Is there a gap in a qutrit chain with the moves 001 ↔ 100 and 122 ↔ 212?

Each site of an infinite chain has the states |0⟩, |1⟩, |2⟩, and H = Σhᵢ, where hᵢ acts on 3 consecutive sites as P₁ + P₂ + 2P₃, with orthogonal projectors on
P₁: 2|001⟩ + 3|100⟩
P₂: 3|122⟩ − |212⟩
P₃: |112⟩
Bound Δ, the infimum of the positive spectrum over all finite defects and domain walls between zero-energy states.

All bounds are rounded outwards (lower ones down, upper ones up). The percentage width comes from the printed bounds, as does the percentage after “at least”, which is rounded down.

The moves conserve the counts N(1) and N(2). Up to period 3, the repeating patterns on which no term acts are 0, 1, 2, 01, 02, 002, 011, 012, 021 and 022.

Upper bounds. H maps a finite defect in such patterns only to other shapes and positions of it, and any positive level among these is at least Δ (z is the Bloch phase per step, tried at ±1). A search of hundreds of defects for low levels gave these examples:
- …222 1 222… only hops, in steps of 1. On it 10H = 10 − 3z − 3z⁻¹. At z = 1 this is 2/5.
- …000 1 000… only hops, in steps of 2. On it 13H = 13 + 6z + 6z⁻¹. At z = −1 this is 1/13.
- …111 01122 000… and …111 01212 000… form a closed class, which stays in place. On it 10H = [[29,−3], [−3,1]]. Here the lowest level is (15 − √205)/10 ≤ 0.06822.
- …000 1122 000… reaches more than 1000 shapes. Keeping 3, 10, 40, 200, 1000 of them, always adding the narrowest neighbour (widths up to 6, 10, 18, 40, 90), and minimizing ⟨H²⟩/⟨H⟩, which ignores zero modes, gives Δ ≤ 0.940, 0.220, 0.0445, 0.0382, 0.0381.

On 4 sites, h₁+h₂ splits the strings on which it acts into connected classes:
0001 0100 (and 6 more with this spectrum): [[4,6], [6,9]]/13, eigenvalues 0, 1
0011 1001 1100: [[4,6,0], [6,13,6], [0,6,9]]/13, eigenvalues 0, 7/13, 19/13
0112 (and 4 more with this spectrum): 2
1122 1212: [[29,−3], [−3,1]]/10, characteristic polynomial 5x² − 15x + 1, eigenvalues (15 − √205)/10, (15 + √205)/10
1222 2122 2212: [[9,−3,0], [−3,10,−3], [0,−3,1]]/10, eigenvalues 0, 7/10, 13/10

On 5 sites, h₁+h₂+h₃ has these lowest classes:
00001 00100 10000 (and 4 more with this spectrum): [[4,6,0], [6,13,6], [0,6,9]]/13, eigenvalues 0, 7/13, 19/13
00111 10011 11001 11100: [[4,6,0,0], [6,13,6,0], [0,6,13,6], [0,0,6,9]]/13, characteristic polynomial x(x − 1)(169x² − 338x + 97), eigenvalues 0, (13 − 6√2)/13, 1, (13 + 6√2)/13
00112 10012 11002: [[30,6,0], [6,13,6], [0,6,9]]/13, characteristic polynomial 169x³ − 676x² + 705x − 162, eigenvalues 0.320, 1.21, 2.47
00122 00212 10022: [[157,−39,60], [−39,13,0], [60,0,90]]/130, characteristic polynomial x(65x² − 130x + 47), eigenvalues 0, (65 − 3√130)/65, (65 + 3√130)/65
01122 01212 (and 2 more with this spectrum): [[29,−3], [−3,1]]/10, characteristic polynomial 5x² − 15x + 1, eigenvalues (15 − √205)/10, (15 + √205)/10
11222 12122 12212 21122 21212: [[29,−3,0,0,0], [−3,10,−3,0,0], [0,−3,10,0,−3], [0,0,0,29,−3], [0,0,−3,−3,2]]/10, eigenvalues 0.0611, 0.741, 1.32, 2.93, …
12222 21222 22122 22212: [[9,−3,0,0], [−3,10,−3,0], [0,−3,10,−3], [0,0,−3,1]]/10, characteristic polynomial x(x − 1)(50x² − 100x + 41), eigenvalues 0, (10 − 3√2)/10, 1, (10 + 3√2)/10

Lower bounds. Let εₘ be the least nonzero level of m consecutive terms with open ends. Terms more than 2 apart commute, so their products are ≥ 0, and ‖h‖ ≤ 2. Squaring the block and adding its translates, as Knabe did, then gives Δ ≥ (mεₘ − 2² × 2)/(m − 2), which no length below makes positive. More flexibly, a semidefinite program makes Σᵢⱼhᵢhⱼ/(m − |i − j|) − γΣhᵢ/m + Y⊗1 − 1⊗Y ≥ 0 on the block, where Y acts on the excited states of m − 1 terms, within each class of strings that they connect. Over all translates Y cancels and only distant products are missing, so H² ≥ γH and Δ ≥ γ.
m | largest matrix | εₘ ≥ | in the class of | unknowns in Y | γ | seconds
3 | 5 | 0.0611 | 11222 | 21 | fails (≈ −0.26) | 0.06
4 | 9 | 0.0514 | 001122 | 111 | 0.00716 | 0.8
5 | 14 | 0.0514 | 0001122 | 503 | 0.0194 | 3
6 | 28 | 0.0443 | 00001122 | 2135 | 0.0368 | 15

What mattered at m = 5. Each version of that inequality is limited by a worst block state (uncertified), whose products at distance 0, 1, … add up to about the best γ, in units of its energy. With Y = 0 it has 16, 2, 55, 10, 17% of its energy on successive terms, whereas Y forces equal shares.
version | % of its energy in the leading parts of h | products by distance | γ
Y = 0 | P₁: 83, P₃: 17 | 1.172, −0.279, −1.235, 0.012, ≈0 | none
no products beyond distance 2 | P₂: 38, P₁: 34, P₃: 28 | 1.281, −0.959, −0.546 | none
full | P₂: 49, P₃: 32, P₁: 19 | 1.3226, −1.0605, −0.3479, 0.1050, 0.0001 | 0.0194

So 0.0368 ≤ Δ ≤ 0.0381, a width of 3.4% of the upper bound. The level ε₆ exceeds Δ by at least 16%.